Exactly solvable pieces for the SU(4) Heisenberg model on the anisotropic triangular lattice, J = (1, 2/3)

SU(4) spins, each with four colours, sit on the infinite anisotropic triangular lattice. Its 2D cell has one site (A), and A(0,1) is A shifted by (0,1) cells. Each cell's three bonds form two symmetry classes:
class 1, J₁ = 1: A–A(0,1), A–A(1,−1) (making a connected net)
class 2, J₂ = 2/3: A–A(1,0) (making chains)
H = Σ J Pᵢⱼ counts each bond once, and Pᵢⱼ swaps two sites' colours. Bound the ground-state energy per site, e.

Decimal bounds are rounded outwards (lower ones down, upper ones up). Gaps and percentages come from the printed numbers.

Let pₖ be the mean of ⟨P⟩ over class k. The classes have 2 and 1 bonds per site, so e = 2p₁ + (2/3)p₂. An operator inequality on a small piece, averaged over its symmetry copies, constrains p₁ and p₂ in any state. Minimizing e under such constraints gives a lower bound. A piece's sites are numbered as listed. The sum C of all swaps within a set equals Σ (column − row) over the boxes of its Young diagram, which has at most four rows, and subsets' diagrams combine by the Littlewood–Richardson rule. Diagrams are given by row lengths, in the order of the C terms.

Single bonds allow −1 ≤ p₁, p₂ ≤ 1, so e ≥ −8/3, with the optimum p = (−1, −1).

Stars.
(a) On the four-arm star {A, A(0,1), A(0,−1), A(1,−1), A(−1,1)}, P₁₂+P₁₃+P₁₄+P₁₅ = C(1…5) − C(2…5) has minimum −3, at [2,1³] [2,1,1] (C = −5, −2), and next −2, for example at [2,2,1] [2,2] (C = −2, 0). Its four bonds of class 1 give 4p₁ ≥ −3, which the last optimum's −4 violates.
(b) On the six-arm star {A, A(1,0), A(−1,0), A(0,1), A(0,−1), A(1,−1), A(−1,1)}, P₁₂+P₁₃+P₁₄+P₁₅+P₁₆+P₁₇ = C(1…7) − C(2…7) has minimum −3, at [2³,1] [2³] (C = −6, −3), [3,2,1,1] [3,2,1] (C = −3, 0) and [4,1³] [4,1,1] (C = 0, 3), and next −2. Its bonds 1–4, 1–5, 1–6, 1–7 (class 1) and 1–2, 1–3 (class 2) give 4p₁ + 2p₂ ≥ −3, which the last optimum's −6 violates.
By (a) and (b), e = (1/6)(4p₁) + (1/3)(4p₁ + 2p₂) ≥ −1/2 − 1 = −3/2, now at p = (−3/4, 0).

Simplices gain nothing, as p = (−3/4, 0) still satisfies the one inequality kept for these pieces: 2p₁ + p₂ ≥ −3, from equal weights on the triangle {A, A(1,0), A(0,1)}.

Complete multipartite pieces gain nothing, as p = (−3/4, 0) still satisfies both inequalities kept for these pieces: 4p₁ ≥ −4, from equal weights on the square {A, A(1,0), A(0,1), A(1,−1)} (opposite corners first); and 2p₁ + 2p₂ ≥ −4, from equal weights on the square {A, A(0,1), A(1,0), A(−1,1)} (opposite corners first).

Pieces with weighted inner bonds gain nothing, as p = (−3/4, 0) still satisfies all 27 inequalities kept for these pieces, which aren't listed here.

Trial states give upper bounds.
A group of n sites, antisymmetrized in n colours, has P = −1 inside. Between groups of n and m sites with s colours in common, ⟨P⟩ = s/(nm).
Colour {A, A(−1,0), A(0,−1)} with 1,2,3, {A(0,1), A(−1,1), A(−1,2)} with 1,3,4, {A(1,1), A(0,2), A(1,2)} with 1,2,4 and {A(0,3), A(−1,3), A(−1,4)} with 2,3,4, and repeat by (3,0) and (2,−4). Then p₁ = (8 × (−1) + 16 × 2/9)/24 = −5/27 and p₂ = (4 × (−1) + 8 × 2/9)/12 = −5/27, so e ≤ −40/81 < −0.4938.
Colour {A, A(−1,0), A(0,−1), A(−1,1)} with 1,2,3,4, and repeat by (2,−2) and (1,1). Then p₁ = (4 × (−1) + 4 × 1/4)/8 = −3/8 and p₂ = (−1 + 3 × 1/4)/4 = −1/16, so e ≤ −19/24 < −0.7916.
Random colours have e = 2/3, and the second state gains 35/24 on that.

Each row keeps the pieces above it, except in the last column. Gaps run from the exact fractions above to the −19/24 of the second state, relative to that gain.
pieces added | inequalities kept for these pieces (the strongest for each left side) | e ≥ | gap | e ≥ from these and single bonds
single bonds | 4 | −2.6667 | 129% | −2.6667
stars | 6 | −1.5000 | 49% | −1.5000
simplices | 1 | −1.5000 | 49% | −2.6667
complete multipartite pieces | 2 | −1.5000 | 49% | −2.6667
pieces with weighted inner bonds | 27 | −1.5000 | 49% | −2.6667
Of the inequalities kept in all rows together, 31 aren't printed above, as no bound in the table needs them.

So −1.5000 ≤ e ≤ −0.7916. The second state leaves slack 3/2 in (a) and 11/8 in (b). Multiplied by 1/6 and 1/3, that is 35% and 65% of the gap of 17/24. With e ≤ −19/24, single bonds and the lettered inequalities force −0.750 ≤ p₁ ≤ −0.062. Separable pairs have p₁ ≥ 0, so there are entangled bonds in class 1.

With unweighted pieces alone, the bound depends on the number of colours as follows:
colours | inequalities that decide | e ≥
2 | 4p₁ ≥ −1 (four-arm star); 2p₁ + p₂ ≥ 0 (triangle) | −1/6
3 | 4p₁ ≥ −2 (four-arm star); 4p₁ + 2p₂ ≥ −2 (six-arm star) | −1
4 | 4p₁ ≥ −3 (four-arm star); 4p₁ + 2p₂ ≥ −3 (six-arm star) | −3/2
5 | p₁ ≥ −1 (bond); 4p₁ + 2p₂ ≥ −4 (six-arm star) | −2
6 | p₁ ≥ −1 (bond); 4p₁ + 2p₂ ≥ −5 (six-arm star) | −7/3
8 | p₁ ≥ −1 (bond); p₂ ≥ −1 (bond) | −8/3